Diamagnetism and the Landau bound combined

(a) A particle in the plane has H = Π² + V, where Π = p − A and ħ = 2m = 1. The field curl A is B = 3r/2 + 6, and V = 3r⁴ + 4r². Enclose its lowest energy E₀ over all angular momenta.
(b) As in (a), with B = 3r + 6.
(c) As in (a), with B = 6r + 6.

Bounds are rounded outwards (lower ones down, upper ones up). Gaps and percentages come from the rounded numbers as printed.

(a) As [Π₁, Π₂] = iB, Π² − B is a square. By the diamagnetic inequality also Π² ≥ div W − W² for any radial field W, with div W = W′ + W/r. Mixing them in shares θ and 1 − θ gives H ≥ U = V + θB + (1 − θ)(div W − W²).

θ = 1 has U = 3r⁴ + 4r² + 3r/2 + 6, and so E₀ ≥ 6.

θ = 0 with W = 5r/2 has
  U = 3r⁴ + 4r² + (5 − 25r²/4) = 3r⁴ − 9r²/4 + 5
  U − 293/64 = 3r⁴ − 9r²/4 + 27/64 = 3(r² − 3/8)² ≥ 0
so E₀ ≥ 293/64 > 4.578.

θ = 9/10 with W = 23r/3 + 1/3 has
  U = 3r⁴ + 4r² + (9/10)(3r/2 + 6) + (1/10)(−529r²/9 − 46r/9 + 137/9 + 1/(3r)) = 3r⁴ − 169r²/90 + 151r/180 + 623/90 + 1/(30r)
  r(U − 317/45) = 3r⁵ − 169r³/90 + 151r²/180 − 11r/90 + 1/30 = (r − 1/2)²(3r³ + 3r² + 2r/45 + 2/15) + 59r³/180 ≥ 0
so E₀ ≥ 317/45 > 7.044.

Upper bound. Take A azimuthal, of size r²/2 + 3r. Radial states see the potential 13r⁴/4 + 3r³ + 13r². The state ψ = e^(−a²r²/2) has ⟨rⁿ⁺²⟩/⟨rⁿ⟩ = (n + 2)/(2a²) and ⟨r⟩ = √π/(2a), and kinetic energy a². So ⟨H⟩ = a² + 13/(2a⁴) + 9√π/(4a³) + 13/a², which has a minimum near a = 2.08, and a = 13/6 gives E₀ ≤ 169/36 + 648/2197 + 486√π/2197 + 36/13 < 8.151.

So 7.044 ≤ E₀ ≤ 8.151, a gap of 16% of ⟨Π²⟩ (6.88). Numerically (uncertified) E₀ ≈ 8.1148. On the same scale the lower bounds 6.000, 4.578 and 7.044 miss it by 31%, 51% and 16%, and the upper by 0.53%.

(b) θ = 1 has U = 3r⁴ + 4r² + 3r + 6, and so E₀ ≥ 6.

θ = 0 with W = 5r/2 has
  U = 3r⁴ + 4r² + (5 − 25r²/4) = 3r⁴ − 9r²/4 + 5
  U − 293/64 = 3r⁴ − 9r²/4 + 27/64 = 3(r² − 3/8)² ≥ 0
so E₀ ≥ 293/64 > 4.578.

θ = 3/4 with W = 26r/5 + 1/5 has
  U = 3r⁴ + 4r² + (3/4)(3r + 6) + (1/4)(−676r²/25 − 52r/25 + 259/25 + 1/(5r)) = 3r⁴ − 69r²/25 + 173r/100 + 709/100 + 1/(20r)
  r(U − 15/2) = 3r⁵ − 69r³/25 + 173r²/100 − 41r/100 + 1/20 = (r − 1/2)²[(441/500)(r − 10/21)² + 3r³ + 939r²/500] + 6r⁴/25 + 9r³/100 ≥ 0
so E₀ ≥ 15/2 = 7.5.

Upper bound. Take A azimuthal, of size r² + 3r. Radial states see the potential 4r⁴ + 6r³ + 13r². The state ψ = e^(−a²r²/2) has ⟨rⁿ⁺²⟩/⟨rⁿ⟩ = (n + 2)/(2a²) and ⟨r⟩ = √π/(2a), and kinetic energy a². So ⟨H⟩ = a² + 8/a⁴ + 9√π/(2a³) + 13/a², which has a minimum near a = 2.16, and a = 9/4 gives E₀ ≤ 81/16 + 2048/6561 + 32√π/81 + 208/81 < 8.643.

So 7.500 ≤ E₀ ≤ 8.643, a gap of 15% of ⟨Π²⟩ (7.48). Numerically (uncertified) E₀ ≈ 8.6004. On the same scale the lower bounds 6.000, 4.578 and 7.500 miss it by 35%, 54% and 15%, and the upper by 0.57%.

(c) θ = 1 has U = 3r⁴ + 4r² + 6r + 6, and so E₀ ≥ 6.

θ = 0 with W = 5r/2 has
  U = 3r⁴ + 4r² + (5 − 25r²/4) = 3r⁴ − 9r²/4 + 5
  U − 293/64 = 3r⁴ − 9r²/4 + 27/64 = 3(r² − 3/8)² ≥ 0
so E₀ ≥ 293/64 > 4.578.

θ = 3/4 with W = 6r + 1/4 has
  U = 3r⁴ + 4r² + (3/4)(6r + 6) + (1/4)(−36r² − 3r + 191/16 + 1/(4r)) = 3r⁴ − 5r² + 15r/4 + 479/64 + 1/(16r)
  r(U − 333/40) = 3r⁵ − 5r³ + 15r²/4 − 269r/320 + 1/16 = (r − 1/6)²[3r(r − 1/2)² + 4(r − 11/16)² + 143/576] + 37r/8640 + 1/324 ≥ 0
so E₀ ≥ 333/40 = 8.325.

Upper bound. Take A azimuthal, of size 2r² + 3r. Radial states see the potential 7r⁴ + 12r³ + 13r². The state ψ = e^(−a²r²/2) has ⟨rⁿ⁺²⟩/⟨rⁿ⟩ = (n + 2)/(2a²) and ⟨r⟩ = √π/(2a), and kinetic energy a². So ⟨H⟩ = a² + 14/a⁴ + 9√π/a³ + 13/a², which has a minimum near a = 2.31, and a = 7/3 gives E₀ ≤ 49/9 + 162/343 + 243√π/343 + 117/49 < 9.561.

So 8.325 ≤ E₀ ≤ 9.561, a gap of 14% of ⟨Π²⟩ (8.58). Numerically (uncertified) E₀ ≈ 9.5387. On the same scale the lower bounds 6.000, 4.578 and 8.325 miss it by 41%, 58% and 14%, and the upper by 0.26%.